Sums of squares for the gap of a 5-state chain with a matrix-product ground state

On an infinite chain with the states |0⟩, |1⟩, |2⟩, |3⟩, |4⟩, Ω has amplitudes ⋯A(s₁)A(s₂)⋯, where
A(0) = [[2,1,0], [0,0,0], [0,0,2]]
A(1) = [[0,0,0], [0,0,2], [−2,−2,0]]
A(2) = [[0,0,0], [1,−1,0], [0,0,1]]
A(3) = [[0,0,2], [0,0,2], [0,0,0]]
A(4) = [[2,0,0], [0,−1,0], [0,0,0]]
In H = Σhᵢ, each h = 3P₁ + 3P₂ + 3P₃ + P₄ + P₅ acts on 2 adjacent sites. The P's project on the spans of these vectors:
P₁: |23⟩
P₂: |33⟩
P₃: |34⟩
P₄: 2|00⟩ + |13⟩ − 2|40⟩; |00⟩ − 2|20⟩ + 2|24⟩ − |40⟩; |20⟩ − 2|22⟩ − |24⟩ + 2|42⟩; |00⟩ + |13⟩ + 2|20⟩ + |24⟩ + |31⟩ + |40⟩ + 2|42⟩ − |44⟩; 2|04⟩ − 2|24⟩ − |31⟩ − |40⟩ − 2|44⟩; 4|02⟩ − 2|04⟩ + |13⟩ + |40⟩; |00⟩ − 3|11⟩ + |13⟩ − 3|20⟩ − 2|22⟩ − 2|24⟩ + |31⟩ + |40⟩ − |44⟩
P₅: |03⟩ − |32⟩ − |43⟩; |03⟩ − |30⟩ + |32⟩ − |43⟩; |01⟩ − |03⟩ − |10⟩ − |12⟩ + |14⟩ − |21⟩ + |30⟩; |01⟩ − 2|21⟩ − |32⟩ + |41⟩; |01⟩ − |10⟩ + 2|12⟩ − |14⟩ − |32⟩ − |41⟩; |30⟩ + 3|41⟩ − |43⟩
Bound the bulk gap Δ.

All bounds are rounded outwards (lower ones down, upper ones up). The percentage width comes from the printed bounds, as does the percentage after “at least”, which is rounded down.

The entries of A(s₁)A(s₂) give the 2-site states that occur in Ω:
(1,1): 4|00⟩ + |02⟩ + 4|04⟩ − 4|31⟩ + 4|40⟩ + 4|44⟩
(1,2): 2|00⟩ − |02⟩ − |04⟩ − 4|31⟩ + 2|40⟩
(1,3): 2|01⟩ + 6|03⟩ + 4|30⟩ + 2|32⟩ + 4|43⟩
(2,1): −4|11⟩ + 2|20⟩ − |22⟩ + 2|24⟩ − 4|31⟩ − |42⟩
(2,2): −4|11⟩ + |20⟩ + |22⟩ + |24⟩ − 4|31⟩ + |42⟩ + |44⟩
(2,3): 4|10⟩ + 2|12⟩ − 2|21⟩ + 4|30⟩ + 2|32⟩ − 2|41⟩ − 2|43⟩
(3,1): −4|01⟩ − 4|10⟩ − 2|12⟩ − 4|14⟩ − 2|21⟩
(3,2): −4|01⟩ − 2|10⟩ + 2|12⟩ + 2|14⟩ − 2|21⟩
(3,3): 4|00⟩ + 2|02⟩ − 4|11⟩ − 8|13⟩ + 2|20⟩ + |22⟩
They span 9 of 25 dimensions. Products of length 2 span all 3×3 matrices and 3 sites have exactly 9 zero-energy states. So on any longer stretch those differ only by their end indices, and Ω is the infinite chain's only one.

The transfer map E(X) = ΣA(s)XA(s)ᵀ is [[8,2,2,1,4], [0,−2,0,0,4], [0,0,−2,0,4], [1,−1,−1,2,8], [4,4,4,4,5]] on X₁₁,X₁₂,X₂₁,X₂₂,X₃₃ and [[4,2,0,0], [1,−1,−4,−4], [0,0,4,2], [−4,−4,1,−1]] on X₁₃,X₂₃,X₃₁,X₃₂. From (x + 2)(x − 5)(x² + x − 14)(x² − 7x + 2)(x³ − 8x² − 85x + 62) = 0 its top eigenvalue is λ = 13.82, with left eigenvector L = [[1,0.4272,0], [0.4272,0.5321,0], [0,0,1.323]] and right R = [[1,0.2570,0], [0.2570,0.7290,0], [0,0,1.017]]. The next in modulus is 6.70, so the correlation length is 1.38.

One site has density matrix [[0.2729,0,0.0765,0,0.0976], [0,0.3438,0,0.0956,0], [0.0765,0,0.0488,0,0.0217], [0,0.0956,0,0.2378,0], [0.0976,0,0.0217,0,0.0967]]. A single mode Σₓe^(ikx)(Oₓ − ⟨O⟩)Ω is orthogonal to Ω, so Δ is at most its energy f/S, where f and S are the Fourier sums over all x of ⟨O₀†HOₓ⟩ and of the connected Cₓ = ⟨O₀†Oₓ⟩. Cₓ and S come from unrounded values. The 9 best distinct bounds from the |s⟩⟨t|, with k the best multiple of π/2 or π/3 for each O:
O | ⟨O⟩ | C₀, C₁, C₂ | f | k | S | Δ ≤
|0⟩⟨1| | 0 | 0.344, 0.0718, 0.0392 | 0.310 + 0.0541 cos k | 0 | 0.632 | 0.577
|0⟩⟨3| | 0 | 0.238, 0.0617, 0.0179 | 0.211 + 0.0509 cos k | 0 | 0.429 | 0.611
|0⟩⟨4| | 0.0976 | 0.0872, 0.0181, 0.00804 | 0.0892 + 0.00242 cos k | 0 | 0.148 | 0.620
|1⟩⟨0| | 0 | 0.273, 0.0718, 0.0392 | 0.172 + 0.0207 cos k | 0 | 0.562 | 0.343
|1⟩⟨1| | 0.344 | 0.226, −0.0462, 0.0285 | 0.151 − 0.0447 cos k | π | 0.419 | 0.468
|1⟩⟨2| | 0 | 0.0488, −0.00129, 0.00348 | 0.0315 − 0.00288 cos k | 0 | 0.0562 | 0.510
|1⟩⟨4| | 0 | 0.0967, 0, −0.00167 | 0.081305 − 0.014599 cos k | 0 | 0.092519 | 0.721
|3⟩⟨3| | 0.238 | 0.181, −0.0565, 0.0231 | 0.1408 − 0.04158 cos k | π | 0.3883 | 0.470
|4⟩⟨4| | 0.0967 | 0.0874, 0.0212, 0.00659 | 0.0836 + 0.00665 cos k | 0 | 0.150 | 0.602
Optimizing a plane wave of one tensor B that replaces the A's on 1, 2, 3 sites (36, 180, 900 parameters, 5 s) gives Δ ≤ 0.102, 0.0792, 0.0774 at k = π.

Lower bounds. Let εₘ be the least nonzero level of m consecutive terms with open ends. Terms more than 1 apart commute, so their products are ≥ 0, and ‖h‖ ≤ 3. Squaring the block and adding its translates, as Knabe did, then gives Δ ≥ (mεₘ − 3)/(m − 1), which no length below makes positive. More flexibly, a semidefinite program makes Σᵢⱼhᵢhⱼ/(m − |i − j|) − γΣhᵢ/m + Y⊗1 − 1⊗Y ≥ 0 on the block, where Y acts on the excited states of m − 1 terms, within each class of strings that they connect. Over all translates Y cancels and only distant products are missing, so H² ≥ γH and Δ ≥ γ.
m | largest matrix | εₘ ≥ | unknowns in Y | γ | seconds
2 | 61 | 0.0615 | 52 | fails (≈ −0.67) | 0.07
3 | 311 | 0.0854 | 3196 | 0.0325 | 14

What mattered at m = 3. Each version of that inequality is limited by a worst block state (uncertified), whose products at distance 0, 1, … add up to about the best γ, in units of its energy. With Y = 0 it has 25, 52, 23% of its energy on successive terms, whereas Y forces equal shares.
version | % of its energy in the leading parts of h | products by distance | γ
Y = 0 | P₅: 50, P₄: 36, P₁: 12, P₃: 2, the rest: <1 | 1.279, −1.737, 0.070 | none
no products beyond distance 1 | P₄: 50, P₅: 45, P₁: 4, P₃: 1, the rest: <1 | 1.106, −1.434 | none
full | P₄: 53, P₅: 44, P₁: 2, P₃: 1, the rest: <1 | 1.0711, −1.1608, 0.1222 | 0.0325
The best trial state puts 1, <1, 1, 56, 42% of its energy in P₁, P₂, P₃, P₄, P₅.

So 0.0325 ≤ Δ ≤ 0.0774, a width of 58% of the upper bound. The level ε₃ exceeds Δ by at least 10%. A ring of 6 sites has gap 0.0778 (uncertified), but these bounds are for the infinite chain.